Moment hierarchy for the spin-5/2 Heisenberg model on the frustrated bilayer square lattice, J = (0.3, 1, 0.5)

Spins 5/2 sit on the infinite frustrated bilayer square lattice. Its 2D cell has two sites (A1, A2), and A1(1,0) is A1 shifted by (1,0) cells. Each cell's nine bonds form three symmetry classes:
class 1, J₁ = 0.3: A1–A1(1,0), A1–A1(0,1), A2–A2(1,0), A2–A2(0,1) (in a layer, making separate nets)
class 2, J₂ = 1: A1–A2 (rungs, making dimers)
class 3, J₃ = 0.5: A1–A2(1,0), A1–A2(−1,0), A1–A2(0,1), A1–A2(0,−1) (diagonals between the layers, making separate nets)
H = Σ J Sᵢ·Sⱼ counts each bond once, with ħ = 1. Bound the ground-state energy per site, e.

Bounds and proved ranges are rounded outwards (lower ends down, upper ends up), and a tiny safety margin can shift even round values. Gaps and percentages come from the printed numbers.

Let c₁, c₂, c₃ be the means of ⟨S·S⟩ over each class. Then e = 0.6 c₁ + 0.5 c₂ + c₃. Squares give a first bound. Their four-spin terms cancel by S×S = iS, and an unbonded pair is given its extreme S·S.
Let S be A1's spin, and L₁ the sum over A1(1,0), A1(−1,0), A1(0,1), A1(0,−1), L₂ the spin of A2 and L₃ the sum over A2(1,0), A2(−1,0), A2(0,1), A2(0,−1). For U = −5.57 S − 0.21 L₁ − 2.5 L₂ − 1.18 L₃ + iS×(0.08 L₁ + L₂ + 0.47 L₃) and V = 13.93 + S·(0.08 L₁ + L₂ + 0.47 L₃),
  0 ≤ U†·U + V² = 465.512775 + 5.4194 S·L₁ + 60.85 S·L₂ + 30.1451 S·L₃ + 0.1001 L₁² + 2.45 L₁·L₂ + 1.1536 L₁·L₃ + 15L₂² + 14.125 L₂·L₃ + 3.325275 L₃².
On average S·L₁ = 4c₁, S·L₂ = c₂, S·L₃ = 4c₃, L₁² ≤ 110, L₁·L₂ = 4c₃, L₁·L₃ ≤ 75 + 4c₂, L₂² = 8.75, L₂·L₃ = 4c₁ and L₃² ≤ 110, so 78.1776 c₁ + 65.4644 c₂ + 130.3804 c₃ ≥ −1060.074025.
Multiplying by 0.00767 gives e ≥ −8.13077 + R, with the remainder R = 0.00038 c₁ − 0.00212 c₂ − 0.00002 c₃ (rounded away from zero). Since c₁ ≥ −35/4, c₂ ≤ 25/4 and c₃ ≤ 25/4, R ≥ −0.0167. So e ≥ −8.1475.

Any state bounds e from above. These repeat a unit along the given cell vectors, perhaps with commuting or disjoint gates on top, so that interval arithmetic can evaluate them on the infinite lattice.
optimized unit | repeated by | e ≤
four unentangled spins | (1,1) (1,−1) | −6.875 + 10⁻⁶
four spins with 18 commuting gates exp(−iθSᶻSᶻ), one a bond, in local axes | (1,1) (1,−1) | −7.1730
two 6-site clusters | (2,0) (1,−3) | −6.9783
two 6-site clusters joined by six 2-site gates | (2,0) (1,−3) | −7.0602

The matrix ⟨P†Q⟩ over any list of operators is positive semidefinite in every state. A ground state averaged over symmetries keeps its energy, so entries can be equated under translations and 16 point operations, and many vanish or coincide by spin symmetries and time reversal. Optimizing over the remaining entries, or moments, is a semidefinite program, whose dual certificate is verified in interval arithmetic. The list is centred on A1, with 1 included, and reach is the sum of an operator's sites' distances from the centre, in bonds. For example, with A1, A1(1,0), A2 as sites 0 to 2, the matrix's real part, summed over components, includes
P \ Q | S₀ | S₁ | S₂ | iS₀×S₁ | iS₀×S₂
S₀ | 35/4 | c₁ | c₂ | −c₁ | −c₂
S₁ | c₁ | 35/4 | c₃ | c₁ | 0
S₂ | c₂ | c₃ | 35/4 | 0 | c₂
iS₀×S₁ | −c₁ | c₁ | 0 | 1225/16 − c₁ − ⟨(S₀·S₁)²⟩ | (35/4)c₃ − Re⟨(S₀·S₁)(S₀·S₂)⟩
iS₀×S₂ | −c₂ | 0 | c₂ | (35/4)c₃ − Re⟨(S₀·S₁)(S₀·S₂)⟩ | 1225/16 − c₂ − ⟨(S₀·S₂)²⟩

rung | operators added (how many) | moments | e ≥ | relative gap to −7.1730 | uncertified c₁, c₂, c₃ | seconds
1 | Sᵢ to reach 1 (10) | 7 | −9.6251 | 34% | −8.75, 8.75, −8.75 | <0.1
2 | Sᵢ to reach 3 (50) | 31 | −9.6251 | 34% | −8.75, 8.75, −8.75 | <0.1
3 | Sᵢ·Sⱼ on bonds to reach 6 (169) | 270 | −9.6251 | 34% | −8.75, 8.75, −8.75 | 0.3
4 | Sᵢ×Sⱼ on bonds to reach 4 (77) | 442 | −7.3319 | 2.2% | −6.08, 5.98, −6.68 | 0.8
5 | rank-2 SᵢSⱼ on bonds to reach 4 (77) | 442 | −7.3316 | 2.2% | −6.07, 5.97, −6.68 | 1
6 | products of spins two steps apart to reach 2 (120) | 1026 | −7.3016 | 1.8% | −6.07, 6.00, −6.66 | 2
7 | three-spin products to reach 2 (144) | 1377 | −7.2973 | 1.7% | −6.11, 6.04, −6.65 | 6
8 | Sᵢ to reach 6 (170); Sᵢ·Sⱼ on bonds to reach 8 (297); Sᵢ×Sⱼ on bonds to reach 6 (169); rank-2 SᵢSⱼ on bonds to reach 10 (461); products of spins two steps apart to reach 3 (168) | 5710 | −7.2607 | 1.2% | −6.09, 6.04, −6.63 | 130
Rank 2 is the symmetric traceless part of the tensor product, and pairs two steps apart get all three products. Three-spin products live on connected triples, as Sᵢ(Sⱼ·Sₖ) and Sᵢ·(Sⱼ×Sₖ). The levels of a bond require −c₂ ≥ −6.25, but rungs 1, 2 and 3 have −8.75, −8.75 and −8.75. Rung 4 has −5.98.

Starting from rung 7's −7.2973, each group of operators is either dropped or extended by one shell, and the extensions' gains were used to choose rung 8:
operators | e ≥ if dropped | next reach (how many) | moments | e ≥ if extended
Sᵢ | −7.3941 | 4 (82) | 1761 | −7.2731
Sᵢ·Sⱼ on bonds | −7.3019 | 7 (281) | 1683 | −7.2973
Sᵢ×Sⱼ on bonds | −7.3157 | 5 (157) | 1833 | −7.2734
rank-2 SᵢSⱼ on bonds | −7.2973 | 5 (157) | 1833 | −7.2973
products of spins two steps apart | −7.3061 | 3 (168) | 1398 | −7.2971
three-spin products | −7.3016 | not run | – | –
Dropping Sᵢ costs most, 0.0968 or 78% of that rung's gap. Of the extensions that were run, that of Sᵢ gains most, 0.0242 or 19% of that rung's gap. Adding Sᵢ×Sⱼ on bonds gained 2.2932 at first, but only 0.0184 of that is lost by dropping them now.

Rung 8 raises the −8.1475 worked out above to −7.2607, with a separate certificate that isn't printed. So −7.2607 ≤ e ≤ −7.1730, which is 0.2980 to 0.3857 below the unentangled state's −6.875. Minimizing and maximizing a mean under rung 7 and e ≤ −7.1730 bounds it too.
symmetry-averaged mean | rung 8, uncertified | best trial state | proved range
c₁ | −6.090 | −6.113 | −6.597 to −4.178
c₂ | 6.042 | 6.098 | ≥ 3.954
c₃ | −6.628 | −6.554 | −6.715 to −6.306
S·S on A1–A1(1,1) (2 steps) | 6.090 | not run | 5.553 to 6.248
S·S on A1–A2(1,1) (2 steps) | 5.969 | not run | 4.182 to 6.244
S·S on A1–A1(2,1) (3 steps) | −5.914 | not run | −6.487 to −4.128
S·S on A1–A2(2,1) (3 steps) | −5.975 | not run | not run
S·S on A1–A1(2,2) (4 steps) | 5.919 | not run | not run

At other values of J₃, rung 7 and a state with commuting gates, its repeating unit and angles chosen afresh for each row, give these bounds, beside the rung's uncertified means:
J₃ | e ≥ | e ≤ | relative gap | c₁ | c₂ | c₃ | S·S on A1–A1(1,1)
−0.1 | −8.6036 | −8.4914 | 1.3% | −6.32 | −7.21 | 6.03 | 5.91
0.1 | −6.2314 | −6.0805 | 2.5% | −6.05 | −7.51 | 5.77 | 5.52
0.3 | −4.6552 | −4.5648 | 2.0% | −6.48 | 6.25 | −6.48 | 6.16
0.7 | −9.9633 | −9.7972 | 1.7% | −5.95 | 5.90 | −6.67 | 6.10
0.9 | −12.6353 | −12.4236 | 1.7% | −5.83 | 5.79 | −6.68 | 6.09
1.3 | −17.9870 | −17.6783 | 1.7% | −5.67 | 5.64 | −6.69 | 6.08